Density-matrix bounds for the H₅⁻ star as it expands, (6e, 5o)

The 5 protons are one at the centre (last) and 4 equally spaced on a circle of radius r = 0.8, 1, 1.3, 1.6, 2, 2.5 and 3 Å about it. At each point H is the Coulomb Hamiltonian of 6 electrons in the 5 natural orbitals of a ¹Ag CASSCF/cc-pVDZ solution. This finite model is defined by its integrals in double precision, and its lower bounds say nothing about the continuum.

Orbitals at 1 Å (D2h labels; main atomic weights):
1 (ag): σ; H1/H2/H3/H4 1s 58%, H5 1s 41%
2 (b₁u): nonbonding; H2/H4 1s 96%
3 (b₂u): nonbonding; H1/H3 1s 96%
4 (ag): nonbonding; H1/H2/H3/H4 1s 97%
5 (ag): σ*; H5 1s 55%, H1/H2/H3/H4 1s 40%

E(r) is H's lowest singlet eigenvalue, in millihartree (mEh) from −2.536 hartree. The correlation energy will mean its depth below the restricted Hartree–Fock solution of H that is reached from Φ, the closed-shell determinant of these orbitals with most weight in that state. How do the lower bounds hold up along this path, and do MP2 or coupled cluster fall below them?

Energy bounds are rounded outwards (lower ones down, upper ones up), and MP2, CCSD and CCSD(T) energies towards E. The bounds' gaps, and the percentages that follow, come from the printed numbers, and are rounded up where marked ≤.

⟨H⟩ is linear in the one- and two-electron density matrices (the moments), so its minimum under conditions that every state obeys is a lower bound, here certified in interval arithmetic. The minimizing moments are called the optimum. With annihilators a, occupations n = a†a and their total N, ⟨B†B⟩ ≥ 0 for any linear combination B of monomials aa (D), a†a† (Q) or a†a (G). For aaa (T1) or a†aa (T2), the three-electron terms cancel in ⟨B†B + BB†⟩ ≥ 0. The moments are spin-invariant, and obey the sum rules ⟨X(N − 6)⟩ = ⟨XS_z⟩ = 0 for X = 1 or a†a.

Full CI gives the trial state Ψ (¹Ag), which is numerically exact, so the gaps below are the lower bounds' own slack.
r | natural occupations | weight of Φ | correlation energy | E ≤
0.8 Å | 2.00 1.96 1.96 0.06 0.02 | 0.96 | 41.3 | 72.279
1 Å | 1.99 1.93 1.93 0.11 0.04 | 0.93 | 56.9 | −57.169
1.3 Å | 1.99 1.84 1.84 0.25 0.07 | 0.84 | 91.7 | −68.348
1.6 Å | 1.98 1.72 1.72 0.43 0.15 | 0.72 | 137 | −28.781
2 Å | 1.97 1.55 1.55 0.63 0.30 | 0.57 | 205 | 21.907
2.5 Å | 1.97 1.34 1.34 0.79 0.56 | 0.43 | 294 | 59.306
3 Å | 1.99 1.15 1.15 0.91 0.79 | 0.33 | 375 | 74.878

Lower bounds, with each gap as a share of the correlation energy:
r | DQ | DQG | DQG+T1 | DQG+T1+T2
0.8 Å | 50.5 (53%) | 71.386 (2.2%) | 72.058 (0.54%) | 72.273 (0.015%)
1 Å | −84.0 (47%) | −58.854 (3.0%) | −57.712 (0.95%) | −57.179 (0.018%)
1.3 Å | −108.4 (44%) | −71.64 (3.6%) | −69.591 (1.4%) | −68.362 (0.015%)
1.6 Å | −85.3 (41%) | −35.08 (4.6%) | −31.06 (1.7%) | −28.794 (0.0095%)
2 Å | −56.2 (38%) | 12.15 (4.8%) | 18.50 (1.7%) | 21.905 (≤ 0.00098%)
2.5 Å | −60.4 (41%) | 53.36 (2.0%) | 58.196 (0.38%) | 59.304 (≤ 0.00069%)
3 Å | −54.0 (34%) | 73.612 (0.34%) | 74.754 (0.033%) | 74.876 (≤ 0.00054%)
mean seconds | 0.05 | 0.1 | 0.1 | 0.4

Next is the DQG optimum, uncertified. An eigenvalue is the least value of a condition's mean square over B with coefficients of norm 1 (– if above −10⁻⁵).
r | DQG gap | largest difference from Ψ's occupations | T1 eigenvalue | T2 eigenvalue | gap closed by T1
0.8 Å | 0.893 | 0.0019 | −0.0025 | −0.0032 | 75%
1 Å | 1.685 | 0.0035 | −0.0044 | −0.0053 | 68%
1.3 Å | 3.292 | 0.010 | −0.0087 | −0.011 | 62%
1.6 Å | 6.299 | 0.026 | −0.016 | −0.026 | 64%
2 Å | 9.757 | 0.054 | −0.029 | −0.051 | 65%
2.5 Å | 5.946 | 0.054 | −0.033 | −0.077 | 81%
3 Å | 1.266 | 0.031 | −0.018 | −0.029 | 90%

At 1 Å, Ψ has the leading weights |22200⟩ 0.928, |22020⟩ 0.021, |20220⟩ 0.021 (digits are occupations of that point's natural orbitals, in order). The DQG optimum violates T1, for example on orbitals 1 [σ], 2, 3, 4 [nonbonding] and 5 [σ*]. Take B₁ = a₂↓a₂↑a₁↑, B₂ = a₃↓a₃↑a₁↑ and B₃ = a₅↓a₄↑a₁↑ (braces are anticommutators).
rounded mean of | Ψ | DQG
{B₁†, B₁} = n₁↑n₂↑n₂↓ + (1−n₁↑)(1−n₂↑)(1−n₂↓) = 1 − n₁↑ − n₂↑ − n₂↓ + n₁↑n₂↑ + n₁↑n₂↓ + n₂↑n₂↓ | 0.9624 | 0.9645
{B₂†, B₂} = n₁↑n₃↑n₃↓ + (1−n₁↑)(1−n₃↑)(1−n₃↓) | 0.9624 | 0.9645
{B₃†, B₃} = n₁↑n₄↑n₅↓ + (1−n₁↑)(1−n₄↑)(1−n₅↓) | 0.0120 | 0.0102
{B₁†, B₂} = [n₁↑ + (1−n₁↑)]a†₂↑a†₂↓a₃↓a₃↑ = a†₂↑a†₂↓a₃↓a₃↑ | 0.0109 | 0.0100
{B₁†, B₃} = [n₁↑ + (1−n₁↑)]a†₂↑a†₂↓a₅↓a₄↑ = a†₂↑a†₂↓a₅↓a₄↑ | 0.0749 | 0.0764
{B₂†, B₃} = [n₁↑ + (1−n₁↑)]a†₃↑a†₃↓a₅↓a₄↑ = a†₃↑a†₃↓a₅↓a₄↑ | −0.0749 | −0.0764
For B = B₁ − B₂ − 10B₃, the last column gives ⟨B†B + BB†⟩ = 0.9645 + 0.9645 + 100×0.0102 − 2×0.0100 − 20×0.0764 − 20×0.0764 = −0.1270, against 0.1070 in Ψ. Alone, this 3×3 block gives E ≥ −58.437, closing 25% of the gap.

That optimum also violates T2, for example on orbitals 1 [σ] and 2, 3 [nonbonding]. Take B₁ = a†₂↓a₃↑a₁↓ and B₂ = a†₁↑a₃↑a₂↑.
rounded mean of | Ψ | DQG
{B₁†, B₁} = n₁↓(1−n₂↓)n₃↑ + (1−n₁↓)n₂↓(1−n₃↑) = n₂↓ − n₁↓n₂↓ + n₁↓n₃↑ − n₂↓n₃↑ | 0.0342 | 0.0349
{B₂†, B₂} = (1−n₁↑)n₂↑n₃↑ + n₁↑(1−n₂↑)(1−n₃↑) | 0.0034 | 0.0000
{B₁†, B₂} = [n₃↑ + (1−n₃↑)]a†₁↑a†₁↓a₂↓a₂↑ = a†₁↑a†₁↓a₂↓a₂↑ | 0.0040 | 0.0057
In the last column B₂ has a mean square of about zero, which by Cauchy–Schwarz leaves no room for such a cross term. For B = B₁ − 4B₂, ⟨B†B + BB†⟩ = 0.0349 + 16×0.0000 − 8×0.0057 = −0.0107, against 0.0566 in Ψ. Alone, this 2×2 block gives E ≥ −58.751, closing 6.1% of the gap.

At 2 Å, where the DQG gap is largest in mEh, Ψ has the leading weights |22200⟩ 0.571, |22020⟩ 0.099, |20220⟩ 0.099. The DQG optimum violates T2, for example on orbitals 1 [σ], 4 [nonbonding] and 5 [σ*]. Take B₁ = a†₄↓a₅↑a₁↑ and B₂ = a†₁↓a₄↑a₁↑.
rounded mean of | Ψ | DQG
{B₁†, B₁} = n₁↑(1−n₄↓)n₅↑ + (1−n₁↑)n₄↓(1−n₅↑) = n₄↓ − n₁↑n₄↓ + n₁↑n₅↑ − n₄↓n₅↑ | 0.021 | 0.032
{B₂†, B₂} = n₁↑(1−n₁↓)n₄↑ + (1−n₁↑)n₁↓(1−n₄↑) | 0.000 | −0.008
{B₁†, B₂} = [n₁↑ + (1−n₁↑)]a†₁↓a†₅↑a₄↓a₄↑ = a†₁↓a†₅↑a₄↓a₄↑ | 0.001 | −0.032
The last column's −0.008 for B₂ is already impossible, and the cross term makes it worse. For B = B₁ + B₂, ⟨B†B + BB†⟩ = 0.032 − 0.008 − 2×0.032 = −0.040, against 0.023 in Ψ. Alone, this 2×2 block gives E ≥ 13.30, closing 12% of the gap.

That optimum also violates T1, for example on orbitals 1 [σ], 2, 3, 4 [nonbonding] and 5 [σ*]. Take B₁ = a₂↓a₂↑a₁↑, B₂ = a₃↓a₃↑a₁↑ and B₃ = a₅↓a₄↑a₁↑.
rounded mean of | Ψ | DQG
{B₁†, B₁} = n₁↑n₂↑n₂↓ + (1−n₁↑)(1−n₂↑)(1−n₂↓) = 1 − n₁↑ − n₂↑ − n₂↓ + n₁↑n₂↑ + n₁↑n₂↓ + n₂↑n₂↓ | 0.766 | 0.765
{B₂†, B₂} = n₁↑n₃↑n₃↓ + (1−n₁↑)(1−n₃↑)(1−n₃↓) | 0.766 | 0.765
{B₃†, B₃} = n₁↑n₄↑n₅↓ + (1−n₁↑)(1−n₄↑)(1−n₅↓) | 0.111 | 0.067
{B₁†, B₂} = [n₁↑ + (1−n₁↑)]a†₂↑a†₂↓a₃↓a₃↑ = a†₂↑a†₂↓a₃↓a₃↑ | 0.027 | 0.014
{B₁†, B₃} = [n₁↑ + (1−n₁↑)]a†₂↑a†₂↓a₅↓a₄↑ = a†₂↑a†₂↓a₅↓a₄↑ | 0.186 | 0.177
{B₂†, B₃} = [n₁↑ + (1−n₁↑)]a†₃↑a†₃↓a₅↓a₄↑ = a†₃↑a†₃↓a₅↓a₄↑ | −0.186 | −0.177
For B = B₁ − B₂ − 4B₃, the last column gives ⟨B†B + BB†⟩ = 0.765 + 0.765 + 16×0.067 − 2×0.014 − 8×0.177 − 8×0.177 = −0.258, against 0.278 in Ψ. Alone, this 3×3 block gives E ≥ 13.10, closing 9.7% of the gap.

At 3 Å, Ψ has the leading weights |22200⟩ 0.327, |20022⟩ 0.176, |22011⟩ 0.123. The DQG optimum violates T2, for example on orbitals 2, 4 [nonbonding] and 5 [σ*]. Take B₁ = a†₂↓a₄↑a₂↑ and B₂ = a†₂↓a₅↑a₂↑.
rounded mean of | Ψ | DQG
{B₁†, B₁} = n₂↑(1−n₂↓)n₄↑ + (1−n₂↑)n₂↓(1−n₄↑) = n₂↓ − n₂↑n₂↓ + n₂↑n₄↑ − n₂↓n₄↑ | 0.000 | 0.002
{B₂†, B₂} = n₂↑(1−n₂↓)n₅↑ + (1−n₂↑)n₂↓(1−n₅↑) | 0.000 | 0.002
{B₁†, B₂} = [n₂↑(1−n₂↓) − (1−n₂↑)n₂↓]a†₄↑a₅↑ = (n₂↑ − n₂↓)a†₄↑a₅↑ | 0.000 | −0.009
In the last column the cross term's size exceeds the Cauchy–Schwarz limit √(0.002×0.002) = 0.002. For B = B₁ + B₂, ⟨B†B + BB†⟩ = 0.002 + 0.002 − 2×0.009 = −0.014, against 0.000 in Ψ. Alone, this 2×2 block, the better of two tried, gives E ≥ 73.632, closing 1.6% of the gap.

MP2, CCSD (iterated from the CISD amplitudes) and CCSD(T) are floating-point values for the same H, on the restricted Hartree–Fock solution that Φ relaxes to. A value below a lower bound is marked with the first rung that shows it. Unmarked values lie above E.
r | HOMO–LUMO gap (hartree) | MP2 | CCSD | CCSD(T)
0.8 Å | 0.70 | 86.4 | 72.414 | 72.299
1 Å | 0.54 | −35.5 | −56.85 | −57.135
1.3 Å | 0.38 | −29.7 | −67.62 | −68.500 < DQG+T1+T2
1.6 Å | 0.28 | 29.6 | −27.87 | −30.12 < DQG+T1+T2
2 Å | 0.20 | 98.5 | 21.40 < DQG+T1+T2 | 15.9 < DQG+T1
2.5 Å | 0.14 | 129.1 | 55.2 < DQG+T1 | 47.6 < DQG
3 Å | 0.11 | 90.7 | 70.4 < DQG | 66.0 < DQG
CCSD(T) is below this H's exact energy at 1.3 Å, 1.6 Å, 2 Å, 2.5 Å and 3 Å, at 2.5 Å by at least 59.304 − 47.6 = 11.704 mEh (4.0% of the correlation energy). CCSD is below this H's exact energy at 2 Å, 2.5 Å and 3 Å, at 3 Å by at least 74.876 − 70.4 = 4.476 mEh (1.2% of the correlation energy).

One point's lower bound and another's upper bound enclose E(3 Å) − E(1.3 Å), which the trial energies put at 143.226.
conditions | at least | at most | width over that
DQG | 73.612 − (−68.348) = 141.96 | 74.878 − (−71.64) = 146.518 | 3.2%
DQG+T1 | 74.754 − (−68.348) = 143.102 | 74.878 − (−69.591) = 144.469 | 0.95%
DQG+T1+T2 | 74.876 − (−68.348) = 143.224 | 74.878 − (−68.362) = 143.24 | 0.011%
DQG proves that 1.3 Å is the lowest of these points in this orbital space, whereas DQ cannot rule out 1 Å or 1.6 Å.